Classical spins with Kitaev, off-diagonal and Dzyaloshinskii–Moriya terms on the fcc lattice, with J₁, K₁, Γ₁ and D₁

The infinite fcc lattice consists of the integer points (x, y, z) with x + y + z even, with metric R² = x² + y² + z². Each site has a classical unit vector S in three dimensions, and each pair of class 1 has the energy J₁ S·S′ + K₁ S_γS′_γ − Γ₁ n_αn_β(S_αS′_β + S_βS′_α) + D₁ n·(S×S′). For the separation (x, y, z) from S to S′, n is the shortest integer vector along it, γ is the axis on which n vanishes, and α, β are the axes on which n is not zero.

class | R² | example | pairs per site
1 | 2 | (0,0,0) to (1,1,0) | 6

Bound the ground-state energy per site, E₀, for (J₁, K₁, Γ₁, D₁) = (−6, −4, −6, −3), (3, −5, 4, 5), (3, 6, 1, −6) and (4, 5, −6, −1).

Decimal bounds, including those on singular values, are rounded outwards (lower ones down, upper ones up). Gaps come from the printed bounds.

The Luttinger–Tisza method relaxes |S| = 1 on every site to ⟨|S|²⟩ = 1 on average. The energy is then a quadratic form in Fourier modes, so E₀ ≥ min λ(k), where λ is the lowest eigenvalue of Λ = ½ Σ M e^(ik·r), summed over the separations r, with M the matrix of a bond S·MS′. Here k·r = ux + vy + wz. The nonzero upper entries are
Λ(x,x) = 2J₁(cos u cos v + cos u cos w + cos v cos w) + 2K₁ cos v cos w
Λ(x,y) = 2Γ₁ sin u sin v + 2D₁(i cos u sin w + i cos v sin w)
Λ(x,z) = 2Γ₁ sin u sin w − 2D₁(i cos u sin v + i sin v cos w)
Λ(y,y) = 2J₁(cos u cos v + cos u cos w + cos v cos w) + 2K₁ cos u cos w
Λ(y,z) = 2Γ₁ sin v sin w + 2D₁(i sin u cos v + i sin u cos w)
Λ(z,z) = 2J₁(cos u cos v + cos u cos w + cos v cos w) + 2K₁ cos u cos v

Symmetric points of the zone, with some exact eigenvalues, are:
k₁ = (0°, 0°, 0°): 6J₁ + 2K₁ (×3)
k₂ = (180°, 0°, 0°): −2J₁ − 2K₁ (×2), 2K₁ − 2J₁
k₃ = (180°, 90°, 0°): −2J₁ − 2K₁, −2J₁ (×2)
k₄ = (90°, 90°, 90°): −2Γ₁ (×2), 4Γ₁

For (−6, −4, −6, −3), the largest singular value of M is at most 12.790 in class 1, so term by term E₀ ≥ −6·12.790 ≥ −76.74.
In floating point, λ = −44, 4, 12, −24 at the symmetric points. The least found is −46.1760, at k = (20.6°, 0°, 0°). A grid of N steps along each reciprocal period misses at most B(2π/N)²/8, where B sums bounds on Λ's second derivatives in those phases. With B = 138, the grids N = 8, 64, 8192 (refined only where needed, in interval arithmetic) have the least λ = −44, −46.1563, −46.1760, and so prove E₀ ≥ −54.7, −46.33, −46.1761, in 0.7 s.
Parallel spins along (1,0,0) have energies per site, coupling by coupling, of (−36, −8, 0, 0) and E = −44. Coplanar spins at azimuth k·r on the site at r, with k = (20.6°, 0°, 0°), all at polar angle 90° (as whenever none is given), turning right-handedly about (1,0,0) and averaged over a common phase, have energies (−34.4654, −7.4885, 0, −4.2221) and E ≤ −46.1760. So −46.1761 ≤ E₀ ≤ −46.1760. Relative to the size of the upper bound, the gaps were 66% (terms) and 0.00022% (Luttinger–Tisza, all from the grid and rounding).

For (3, −5, 4, 5), the largest singular value of M is 12 in class 1, so term by term E₀ ≥ −6·12 = −72.
Here λ = 8, −16, −6, −8 at the symmetric points. The least found is −19.6880, at k = (76.4°, 76.4°, 0°). With B = 108, the grids N = 8, 64, 8192 have the least λ = −19.2559, −19.6823, −19.6880, and so prove E₀ ≥ −27.6, −19.82, −19.6881, in 2 s. The eigenvector there is elliptical, with axis ratio 0.76.
Coplanar spins, optimized in the 5-site cell with periods (1,0,1), (0,2,0), (−2,1,3) (directions not listed), have energies (4.1838, −2.2226, −4.2683, −17.1049) and E ≤ −19.4120. So −19.6881 ≤ E₀ ≤ −19.4120. The gaps were 271% (terms) and 1.4% (Luttinger–Tisza).

For (3, 6, 1, −6), the largest singular value of M is at most 13.189 in class 1, so term by term E₀ ≥ −6·13.189 ≥ −79.14.
Here λ = 30, −18, −18, −2 at the symmetric points. The least found is −27.9411, at k = (135°, 0°, 0°). With B = 123, the grids N = 8, 64, 8192 each have the least λ = −27.9411, and so prove E₀ ≥ −37.5, −28.09, −27.9412, in 0.6 s.
Coplanar spins with k = (135°, 0°, 0°), turning right-handedly about (1,0,0) and averaged over a common phase, have energies (−2.48528, −8.48528, 0, −16.97056) and E ≤ −27.9411. So −27.9412 ≤ E₀ ≤ −27.9411. The gaps were 183% (terms) and 0.00036% (Luttinger–Tisza, all from the grid and rounding).

For (4, 5, −6, −1), the largest singular value of M is 10 in class 1, so term by term E₀ ≥ −6·10 = −60.
Here λ = 34, −18, −18, −24 at the symmetric points. The least found is −24, at k₄. With B = 99, the grids N = 8, 64, 8192 each have the least λ = −24, and so prove E₀ ≥ −31.7, −24.12, −24.0001, in 0.8 s.
Collinear spins with periods (1,0,1), (0,1,1), (1,1,−2), pointing along [1,1,−1] at (0,0,0); [−1,−1,1] at (2,0,0), have energies (0, 0, −24, 0) and E = −24. So −24.0001 ≤ E₀ ≤ −24. The gaps were 150% (terms) and 0.00042% (Luttinger–Tisza, all from the grid and rounding).